Cluster expansion of a lattice gas on the honeycomb lattice: how to share the energy among clusters

The infinite honeycomb lattice consists of the integer points (x, y) with x − y not divisible by 3, with metric R² = x² + xy + y². Each site has an occupation n = 0 or 1, and H = Σ V nᵢnⱼ + Σ W nᵢnⱼnₖ − Σ μ nᵢ, counting each pair once, with couplings labelled by symmetry class. W acts on every image of the triangle (1,0), (2,0), (0,1) (3 per site).

class | R² | example | pairs per site
1 | 1 | (1,0) to (0,1) | 3/2

Bound the ground-state energy per site, E₀, for (V₁, W, μ) = (6, 3, 34), (6, 1, 21) and (10, 2, 33).

With spatial averages θ = ⟨n⟩, P = ⟨nᵢnⱼ⟩ and T = ⟨nᵢnⱼnₖ⟩, the energy per site is E = (3/2)V₁P₁ + 3WT − μθ. If a cluster's energy ε averages to E over its symmetry images, then E₀ ≥ min ε. Equal shares divide each coefficient by the number of such terms in the cluster. Optimized shares, from a linear program, move weight between terms that are congruent under the lattice's symmetries. Consistent marginals also allow differences of congruent products that are not in H, which average to zero too. Every bound is checked exactly on all states. The clusters need not be nested, and a site's letter also stands for its value.

sites | cluster | terms in θ, P₁, T | states up to symmetry
6 | a (1,0), b (2,0), c (0,1), d (2,1), e (0,2), f (1,2) | 6, 6, 6 | 13
8 | a (1,0), b (2,0), c (−1,1), d (0,1), e (2,1), f (3,1), g (0,2), k (1,2) | 8, 8, 10 | 88
9 | a (3,−1), b (1,0), c (2,0), d (−1,1), e (0,1), f (2,1), g (0,2), k (1,2), l (1,3) | 9, 9, 12 | 120
12 | a (0,−2), b (2,−2), c (0,−1), d (1,−1), e (−2,0), f (−1,0), g (1,0), k (2,0), l (−1,1), m (0,1), o (−2,2), p (0,2) | 12, 12, 18 | 430

The 6-site cluster can be checked by hand. The table below lists its states up to symmetry, with their sums of the terms in θ, P₁, T, and their energies.
For (6, 3, 34), equal shares for (θ, P₁, T) are (−17/3, 3/2, 3/2), which gives ε₁ ≥ −59/3.
For (6, 1, 21), equal shares are (−7/2, 3/2, 1/2), which gives ε₂ ≥ −11.
For (10, 2, 33), equal shares are (−11/2, 5/2, 1), which gives ε₃ ≥ −17.

abcdef | sums of its terms | 6ε₁ | 2ε₂ | 2ε₃
000000 | 0, 0, 0 | 0 | 0 | 0
000001 | 1, 0, 0 | −34 | −7 | −11
000011 | 2, 1, 0 | −59 | −11 | −17
000110 | 2, 0, 0 | −68 | −14 | −22
000111 | 3, 2, 1 | −75 | −14 | −21
001100 | 2, 0, 0 | −68 | −14 | −22
001101 | 3, 1, 0 | −93 | −18 | −28
001111 | 4, 3, 2 | −91 | −17 | −25
011001 | 3, 0, 0 | −102 | −21 | −33
011011 | 4, 2, 1 | −109 | −21 | −32
011110 | 4, 2, 0 | −118 | −22 | −34
011111 | 5, 4, 3 | −107 | −20 | −29
111111 | 6, 6, 6 | −96 | −18 | −24

For (6, 3, 34), take vacancies only at (0,1), (2,1), with periods (2,2), (−2,4) (8-site 2×2 cell). Its moments (θ, P₁, T) are (3/4, 1/2, 1/4), so E₀ ≤ −75/4. The table gives a lowest state of each cluster under equal shares, and its lower bounds. Gaps, in brackets, are relative to the ordering energy (a uniformly random configuration’s energy minus this one’s), −109/8 + 75/4 = 41/8. Consistent marginals gain nothing over optimized shares on these clusters. An entry “same” repeats the bound to its left.

sites | lowest state | equal | optimized
6 | 011110 | −59/3 (18%) | same
8 | 11100111 | −93/4 (88%) | −75/4
9 | 110101101 | −68/3 (76%) | −75/4
12 | 110111010111 | −93/4 (88%) | −75/4

So E₀ = −75/4. On 8 sites equal shares pick 11100111, which, averaged over the cluster's symmetries, gives ⟨ad⟩ = 0 but ⟨ab⟩ = 1, although these are congruent.

For (6, 1, 21), take vacancies only where 2x − 5y ≡ 1, 2, 5, 13, 16, 17 mod 24 (16-site cell). Its moments are (5/8, 1/4, 1/24), so E₀ ≤ −43/4. Gaps, in brackets, are relative to the ordering energy, −63/8 + 43/4 = 23/8. Consistent marginals gain nothing over optimized shares on these clusters.

sites | lowest state | equal | optimized
6 | 011110 | −11 (8.7%) | same
8 | 11100111 | −27/2 (96%) | −54/5 (1.7%)
9 | 110101101 | −14 (113%) | −54/5 (1.7%)
12 | 110111010111 | −27/2 (96%) | −54/5 (1.7%)

So −54/5 ≤ E₀ ≤ −43/4.

For (10, 2, 33), take vacancies only at (0,−4), (0,−1), (−4,0), (4,0), (8,0), (0,1), (2,1), (5,1), (1,3), (1,5), (0,7), (1,8), with periods (3,3), (−6,9) (30-site cell). Its moments are (3/5, 1/5, 1/45), so E₀ ≤ −50/3. Gaps, in brackets, are relative to the ordering energy, −12 + 50/3 = 14/3. Consistent marginals gain nothing over optimized shares on these clusters.

sites | lowest state | equal | optimized
6 | 011110 | −17 (7.1%) | same
8 | 11100111 | −21 (93%) | −84/5 (2.9%)
9 | 110101101 | −22 (114%) | −84/5 (2.9%)
12 | 110111010111 | −21 (93%) | −84/5 (2.9%)

So −84/5 ≤ E₀ ≤ −50/3.

The linear programs for the two largest clusters took 0.06 s on 9 sites and 0.2 s on 12 sites.